Consistent marginals for the spin-1 XXZ two-leg ladder

Each cell n ∈ ℤ has spins aₙ and bₙ of length 1 (ħ = 1), and

H = Σₙ [aˣₙaˣₙ₊₁ + aʸₙaʸₙ₊₁ + bˣₙbˣₙ₊₁ + bʸₙbʸₙ₊₁ + 0.5 (aᶻₙaᶻₙ₊₁ + bᶻₙbᶻₙ₊₁) + 1.5 (aˣₙbˣₙ + aʸₙbʸₙ) + 0.75 aᶻₙbᶻₙ].

Bound the ground-state energy per cell, e, by requiring a cluster's density matrix to look translation invariant.

Gaps and percentages come from the printed, rounded numbers, unless stated otherwise.

On the consecutive sites a₁, b₁, a₂, b₂, a₃ (written a₁…a₃), sharing each term equally among its copies gives

K = (1/2) (aˣ₁aˣ₂ + aʸ₁aʸ₂ + aˣ₂aˣ₃ + aʸ₂aʸ₃ + bᶻ₁bᶻ₂) + bˣ₁bˣ₂ + bʸ₁bʸ₂ + (1/4) (aᶻ₁aᶻ₂ + aᶻ₂aᶻ₃) + (3/4) (aˣ₁bˣ₁ + aʸ₁bʸ₁ + aˣ₂bˣ₂ + aʸ₂bʸ₂) + (3/8) (aᶻ₁bᶻ₁ + aᶻ₂bᶻ₂),

whose translates add up to H. The lowest sectors of K begin at −4.3663 for total Sᶻ = 0 (51 states), −4.235 for ±1 (45) and −3.602 for ±2 (30). So e ≥ −4.367 (bounds are verified and rounded outwards). Averaged over translations, the true state has the same reduced density matrix (marginal) on a₁b₁a₂ and a₂b₂a₃, and minimizing ⟨K⟩ under that condition raises the bound to −4.248. To see what matters, each row below requires one more operator to have the same mean on all its copies in the cluster. Each was picked for its gain and simplicity, from up to 13 tried at that step.

operator | copies' means in the previous optimal density matrix | e ≥ | part of the full gain so far | lost if only this row is dropped (from unrounded values)
aˣₙbˣₙ(aᶻₙ₊₁)² + aʸₙbʸₙ(aᶻₙ₊₁)² | −0.60, −0.36 | −4.326 | 34% | 0.2%
bᶻₙaᶻₙ₊₁ | 0.05, −0.07 | −4.307 | 50% | 49%
bˣₙaˣₙ₊₁ + bʸₙaʸₙ₊₁ | 0.934, 0.868 | −4.294 | 61% | 33%
aᶻₙaᶻₙ₊₁ | −0.08, −0.25 | −4.264 | 87% | 20%
(bᶻₙ)² | 0.561, 0.514 | −4.261 | 89% | 4%
aˣₙbˣₙ + aʸₙbʸₙ | −1.117, −1.071 | −4.257 | 92% | 4%
(aᶻₙ)² | 0.506, 0.497, 0.485 | −4.255 | 94% | 1%

The multipliers of these conditions add terms that cancel between translates. Rounded, they give the certificate

K′ = 0.5 (aˣ₁aˣ₂ + aʸ₁aʸ₂) + 0.5 (aˣ₂aˣ₃ + aʸ₂aʸ₃) + bˣ₁bˣ₂ + bʸ₁bʸ₂ + 0.5 aᶻ₁aᶻ₂ + 0.5 bᶻ₁bᶻ₂ + 0.5 (aˣ₁bˣ₁ + aʸ₁bʸ₁) + aˣ₂bˣ₂ + aʸ₂bʸ₂ + 0.375 aᶻ₁bᶻ₁ + 0.375 aᶻ₂bᶻ₂ + 1.25 bᶻ₁aᶻ₂ − 1.25 bᶻ₂aᶻ₃ + 0.75 (bˣ₁aˣ₂ + bʸ₁aʸ₂) − 0.75 (bˣ₂aˣ₃ + bʸ₂aʸ₃) + 0.25 (bᶻ₁)² − 0.25 (bᶻ₂)² + 0.25 (aᶻ₂)² − 0.25 (aᶻ₃)².

The multiplier of aˣₙbˣₙ(aᶻₙ₊₁)² + aʸₙbʸₙ(aᶻₙ₊₁)² rounds to zero. The lowest sectors of K′ begin at −4.2613 for total Sᶻ = 0, −4.257 for ±1 and −4.072 for ±2. So e ≥ −4.262. The last row's −4.255 uses the multipliers before rounding, and the full −4.248 uses all the conditions, in separate certificates.

Matrix-product states of bond dimension χ give e ≤ −3.862 (χ = 2), −3.997 (χ = 4), −4.013 (χ = 8) and −4.018 (χ = 16 to 32). The best product state found has −3.500, so the correlation energy is about 0.518. The table's three lower bounds impose no condition, equal means for the terms of H, and equal marginals. The gap from the third to −4.018 is given relative to the correlation energy.

best cluster tried of each length | states | no condition | terms of H | marginals | gap | time
a₁…b₂ | 81 | −4.576 | −4.576 | −4.576 | 108% | 0.4 s
a₁…a₃ | 243 | −4.367 | −4.332 | −4.248 | 44% | 0.2 s
b₁…a₄ | 729 | −4.233 | −4.212 | −4.169 | 29% | 1 s

Hence −4.169 ≤ e ≤ −4.018. The lower bound comes from the marginals on b₁…a₄, by a separate certificate that is not printed. On b₁…a₄, operators outside H close 22% of the gap left at −4.212.

uncertified mean (a selection) | optimum on 5 spins | on 6 | trial state
aˣₙaˣₙ₊₁ + aʸₙaʸₙ₊₁ | −1.101 | −1.063 | −1.002
bˣₙbˣₙ₊₁ + bʸₙbʸₙ₊₁ | −1.161 | −1.063 | −1.002
aᶻₙaᶻₙ₊₁ | −0.155 | −0.140 | −0.137
bᶻₙbᶻₙ₊₁ | −0.275 | −0.140 | −0.137
aˣₙbˣₙ + aʸₙbʸₙ | −1.090 | −1.154 | −1.140
aᶻₙbᶻₙ | −0.181 | −0.231 | −0.223
aˣₙbˣₙ(aᶻₙ₊₁)² + aʸₙbʸₙ(aᶻₙ₊₁)² | −0.534 | −0.580 | −0.582
bᶻₙaᶻₙ₊₁ | 0.007 | 0.001 | 0.025

The optimum has entropy 0.93 bits on a₁…a₃ but 2.17 on a₁b₁a₂, a drop that no translation-invariant state can have. On b₁…a₄ the drop is 2.2 bits.

With coefficient g on O = aᶻₙbᶻₙ, equal marginals within b₁…a₄ and freshly optimized trial states with χ ≤ 16 give:

g | e ≥ | e ≤ | product state | gap | ⟨O⟩ at the optimum | in the trial state
0.375 | −4.090 | −3.941 | −3.500 | 34% | −0.194 | −0.184
0.75 | −4.169 | −4.018 | −3.500 | 29% | −0.231 | −0.223
1.125 | −4.263 | −4.109 | −3.500 | 25% | −0.270 | −0.266
1.5 | −4.373 | −4.218 | −3.500 | 22% | −0.313 | −0.315
2.25 | −4.643 | −4.505 | −3.500 | 14% | −0.427 | −0.465